Ising model on the hyperkagome lattice, with J₁, J₂ and J₂′

The infinite hyperkagome lattice has sites (1,−1,−1), (2,0,−1), (−1,1,−1), (1,0,0), (0,1,0), (−1,2,0), (−1,−1,1), (0,0,1), (2,2,1), (0,−1,2), (2,1,2), (1,2,2), repeated with periods (4,0,0), (0,4,0) and (0,0,4), with metric R² = x² + y² + z². Each site has a spin σ = ±1, and H = Σ J σᵢσⱼ, counting each pair once, with couplings labelled by symmetry class.

class | R² | example | pairs per site
1 | 2 | (1,0,0) to (0,1,0) | 2
2 | 6 | (2,0,−1) to (0,1,0) | 2
2′ | 6 | (1,0,0) to (−1,−1,1) | 1

Bound the ground-state energy per site, E₀, for (J₁, J₂, J₂′) = (−2, 1, 2), (6, −1, −1), (−6, 2, 1), (3, 1, 1) and (1, 1, 1).

With spatial averages C = ⟨σᵢσⱼ⟩, the energy per site is E = 2J₁C₁ + 2J₂C₂ + J₂′C₂′. An inequality that holds in every state of a small cluster can be averaged over all the cluster's symmetry images. That makes it a linear constraint on these moments in any configuration, periodic or not. Below, a, b, c, … are the values on a cluster's sites, in order, and brackets give the classes of their pairs. Each step adds a constraint that the last optimum violates, and minimizes E again. The steps were picked from a wider search, with the final certificate known.

For (−2, 1, 2), E = −4C₁ + 2C₂ + 2C₂′. Term by term, E ≥ −8 at the moments (C₁, C₂, C₂′) = (1, −1, −1).
On the triangle a (1,−1,−1), b (1,0,0), c (0,1,0) [ab, bc in class 1; ac in 2′], ⟨(a−b+c)²⟩ = 3 − 4C₁ + 2C₂′ ≥ 1, as the sum is odd, so L₁ = 1 − 2C₁ + C₂′ ≥ 0. It was −2 at the last optimum; now linear programming gives E ≥ −4 at (1, −1, 1).
On the triangle a (2,0,−1), b (1,0,0), c (0,1,0) [ab, bc in 1; ac in 2], (a−b+c)² ≥ 1 gives L₂ = 1 − 2C₁ + C₂ ≥ 0. It was −2, but (0, −1, −1) still reaches −4.
On (1,0,0), (0,1,0), (−1,−1,1) [ab in 1; bc in 2; ac in 2′], (a+b+c)² ≥ 1 gives L₃ = 1 + C₁ + C₂ + C₂′ ≥ 0. It was −1; now E ≥ −16/5 at (1/5, −3/5, −3/5).
The certificate is E + 16/5 = (6/5)L₁ + (6/5)L₂ + (4/5)L₃, in which no term is negative. From above, a search of periodic cells suggests σ = −1 only at (3,1,−5), (1,2,−2), (0,3,−2), (1,3,−1), (1,0,0), (0,1,0), (3,2,0), (1,4,0), (0,5,0), (3,6,0), (3,−5,1), (2,−2,1), (0,0,1), (2,2,1), (3,7,1), (0,−5,2), (2,1,2), (1,2,2), (1,−5,3), (2,0,3), (0,0,5), (2,1,6), (2,0,7), (3,1,7), with periods (4,0,0), (0,4,4), (0,8,−8) (48-site cell). Per cell 40 of 96, 72 of 96 and 40 of 48 pairs are antiparallel, and the moments are (1/6, −1/2, −2/3), so −16/5 ≤ E₀ ≤ −3. The gap, (6/5)·(1/6) = 1/5, comes from L₂ = 1/6. The search did not close it.
Relative to the ordering energy (a uniformly random configuration’s energy minus this one’s), 3, the gap went 167%, 33%, 33%, 6.7%, and dropping one constraint widens it to 33% (L₁), 33% (L₂) or 33% (L₃). The simpler choice of σ = −1 only where z ≡ 0, 1 mod 4 (12-site cell) has moments (1/3, −1/3, −1/3), so the certificate's nonzero term is L₃ = 2/3, and it lies (4/5)·(2/3) = 8/15 above the lower bound.

For (6, −1, −1), E = 12C₁ − 2C₂ − C₂′. With L₁ to L₃, E ≥ −15 at (−1, 1, 1).
On (1,0,0), (0,1,0), (0,0,1) [all pairs in class 1], (a+b+c)² ≥ 1 gives L₄ = 1 + 3C₁ ≥ 0. It was −2; now E ≥ −7 at (−1/3, 1, 1).
On the sites of L₃, (a+b−c)² ≥ 1 gives L₅ = 1 + C₁ − C₂ − C₂′ ≥ 0. It was −4/3; now E ≥ −17/3 at (−1/3, 1, −1/3).
The certificate is E + 17/3 = (11/3)L₄ + L₅ + (1 − C₂). Take σ = +1 only where x + 2y ≡ 0, 3 mod 4 (12-site cell). Per cell 16 of 24, 0 of 24 and 8 of 12 pairs are antiparallel, which matches the optimum, so E₀ = −17/3.
Relative to the ordering energy, 17/3, the gap went 165%, 24%, 0, and dropping one constraint reopens it to 129% (L₄) or 24% (L₅). For general couplings the multipliers are (2J₁ + J₂′)/3 on L₄, −J₂′ on L₅ and J₂′ − 2J₂ on (1 − C₂). Varying J₂ alone, the proof holds for J₂ ≤ −1/2. Above −1/2 the structure is beaten by σ = −1 only where 2x + y ≡ 0, 3 mod 4 (12-site cell), with moments (−1/3, −1/3, 1).

For (−6, 2, 1), E = −12C₁ + 4C₂ + C₂′. With L₁ to L₅, E ≥ −7 at (1, 1, 1).
The certificate is E + 7 = L₁ + 4L₂ + 2(1 − C₁). Take σ = +1 everywhere. Per cell 0 of 24, 0 of 24 and 0 of 12 pairs are antiparallel, which matches the optimum, so E₀ = −7.
Relative to the ordering energy, 7, dropping one constraint reopens the gap to 29% (L₁) or 114% (L₂). As C₂ = 1 + L₂ − 2(1 − C₁), and C₂ ≤ 1 always, any configuration within ε of E₀ has 1 − ε ≤ C₂ ≤ 1.

For (3, 1, 1), E = 6C₁ + 2C₂ + C₂′. With L₁ to L₅, E ≥ −11/3 at (−1/3, −1, 1/3).
On the sites of L₂, (a+b+c)² ≥ 1 gives L₆ = 1 + 2C₁ + C₂ ≥ 0. It was −2/3; now E ≥ −3 at (−1/3, −1/3, −1/3).
The certificate is E + 3 = L₃ + L₄ + L₆. Take σ = −1 only where y ≡ 1 mod 2 (12-site cell). Per cell 16 of 24, 16 of 24 and 8 of 12 pairs are antiparallel, which matches the optimum, so E₀ = −3.
Relative to the ordering energy, 3, the gap went 22%, 0, and dropping one constraint reopens it to 22% (L₃), 67% (L₄) or 22% (L₆). For general couplings the multipliers are J₂′ on L₃, (2J₁ − 4J₂ + J₂′)/3 on L₄ and 2J₂ − J₂′ on L₆. Varying J₂′ alone, the proof holds for 0 ≤ J₂′ ≤ 2. Below 0 the structure is beaten by σ = −1 only where 2x + y ≡ 0, 3 mod 4 (12-site cell), with moments (−1/3, −1/3, 1).

For (1, 1, 1), E = 2C₁ + 2C₂ + C₂′. With L₁ to L₆, E ≥ −2 at (0, −1, 0).
The certificate is E + 2 = L₃ + (1/2)L₆ + (1/2)(1 + C₂). Take σ = −1 only at (1,0,0), (0,0,1), (2,2,1), (3,3,1), (2,1,2), (2,0,3), with periods (4,0,0), (0,4,0), (0,0,4) (12-site cell). Per cell 12 of 24, 24 of 24 and 6 of 12 pairs are antiparallel, which matches the optimum, so E₀ = −2.
Relative to the ordering energy, 2, dropping one constraint reopens the gap to 50% (L₃) or 17% (L₆). For general couplings the multipliers are J₂′ on L₃, (2J₁ − J₂′)/2 on L₆ and (4J₂ − 2J₁ − J₂′)/2 on (1 + C₂). Varying J₂ alone, the proof holds for J₂ ≥ 3/4. Below 3/4 the structure is beaten by σ = −1 only where y ≡ 1 mod 2 (12-site cell), with moments (−1/3, −1/3, −1/3).

The searches whose results were kept took 0.02 s, with candidate clusters and inequalities already listed.